The saturation field of the spin-(½, 1, ½) Heisenberg diamond chain with bonds between its nodes

Each cell n ∈ ℤ has spins aₙ, bₙ and cₙ of lengths ½, 1 and ½ (ħ = 1), and

H = H₀ − h Sᶻ_total, with H₀ = Σₙ [−aₙ·bₙ − aₙ·cₙ − bₙ·aₙ₊₁ − cₙ·aₙ₊₁ + bₙ·cₙ + aₙ·aₙ₊₁].

Bracket h_sat, the least h at which the polarized state is a ground state.

Bounds and percentage ranges are rounded outwards (lower ends down, upper ends up). Excesses come from the printed numbers.

The polarized state has ⟨H₀⟩ = −2 × 1/2 − 2 × 1/4 + 1/2 + 1/4 = −0.75 per cell. A magnon (one spin lowered by a step) of momentum k costs an eigenvalue of h + T, where the Hermitian matrix T has

T_aa = 2 + cos k, T_bb = 0.5, T_cc = 0, T_ab = −0.5√2 (1 + e^(−ik)), T_ac = −0.5 (1 + e^(−ik)), T_bc = 0.5√2.

With u = cos k, det(h + T) = (h − 0.5)(h² + uh + 3h − 0.5u + 0.5). The largest root in h is the same at every k (a flat band). Below it a magnon lowers the energy, so h_sat ≥ h₁ = 0.5.

For each spin let ν = s − Sᶻ and β = S⁺/√(2s). Then, summing the quadratic form over sites, H = const + β†(h + T)β + V, with

V = Σₙ [−ν(aₙ)ν(bₙ) − ν(aₙ)ν(cₙ) − ν(bₙ)ν(aₙ₊₁) − ν(cₙ)ν(aₙ₊₁) + ν(bₙ)ν(cₙ) + ν(aₙ)ν(aₙ₊₁) + (h + 0.5) ν(bₙ)(ν(bₙ) − 1)/2].

At h = 0.5, with |A|² = A†A, β†(h + T)β = Σₙ [(1/2) |a⁺ₙ − b⁺ₙ − c⁺ₙ + a⁺ₙ₊₁|² + (3/2) |a⁺ₙ|²]. Magnons attract through ν(aₙ)ν(bₙ), ν(aₙ)ν(cₙ), ν(bₙ)ν(aₙ₊₁) and ν(cₙ)ν(aₙ₊₁), so h₁ might not suffice.

N magnons that change H₀ by E prove h_sat ≥ −E/N. A site named twice is lowered twice. On Bloch sums of the magnon pairs b₁b₃, b₁c₃, c₁b₃ and c₁c₃ with momentum π, H₀ changes by [[1, 0.5√2, 0.5√2, 0], [0.5√2, 0.5, 0, 0.5√2], [0.5√2, 0, 0.5, 0.5√2], [0, 0.5√2, 0.5√2, 0]], with lowest level at most −0.9999, so h_sat ≥ 0.4999, not yet above h₁. Each row below limits the span from the first magnon to the last, in sites ordered a₁, b₁, c₁, a₂, …, which cramps the larger N.

N | greatest span | states | momentum | mean span | h_sat ≥ | above h₁?
2 | 48 | 145 | 0 | 15.1 | 0.4999 | no
3 | 24 | 876 | 0 | 3.5 | 0.5227 | yes
4 | 12 | 862 | 0 | 6.2 | 0.5627 | yes
5 | 8 | 455 | 0 | 6.1 | 0.4365 | no
6 | 6 | 126 | π | 5.4 | 0.2818 | no

The four magnons favour c₁c₂a₃c₃ (13%), c₁a₂c₂c₃ (13%) and b₁c₂a₃c₃ (6.4%), with the rest spread over other configurations. A matrix-product state of bond dimension 16 has ⟨H₀⟩ ≤ −1.49647 and ⟨Sᶻ⟩ ≥ 0.71635 per cell, which gives h_sat ≥ (−0.75 + 1.49647)/(2 − 0.71635) ≥ 0.5815.

From above, H is the sum of the translates of

K = −a₁·b₁ − a₁·c₁ − b₁·a₂ − c₁·a₂ + b₁·c₁ + a₁·a₂ − h[(1/2) (aᶻ₁ + aᶻ₂) + bᶻ₁ + cᶻ₁],

whose polarized state lies below all its states with 1, 2, 3 and 4 magnons beyond h ≈ 0.500, 0.667, 0.400 and 0.167 respectively (no larger number needs more than the highest of these), so h_sat ≤ 0.667. Longer runs of sites, and added terms that cancel between translates, give these upper bounds:

best cluster tried of each length | equal shares | best terms added | excess over 0.5815 | time
a₁…a₂ | 0.667 | 0.667 | 15% | 0.03 s
a₁…b₂ | 0.916 | 0.667 | 15% | 0.06 s
a₁…c₂ | 1.00001 | 0.667 | 15% | 0.08 s
a₁…a₃ | 0.646 | 0.62501 | 7.5% | 0.2 s
a₁…b₃ | 0.824 | 0.62501 | 7.5% | 2 s

So 0.5815 ≤ h_sat ≤ 0.62501, which exceeds h₁ by 16.3 to 25.1%. The lower bound comes from the matrix-product state, and the upper from the row a₁…a₃, by separate certificates that are not printed.

With coupling g on bₙ·cₙ + aₙ·aₙ₊₁, and 2, 3 and 4 magnons kept within spans of only 32, 16 and 10 sites, which can understate or hide their binding:

g | h₁ | reached at | from 2 to 4 magnons | best upper bound on a₁…b₃
1.5 | 1.25 | every k | 1.3374 (N = 4) | 1.4376
2 | 2 | every k | 2.1195 (N = 4) | 2.2501
3 | 3.5 | every k | 3.6924 (N = 4) | 3.8751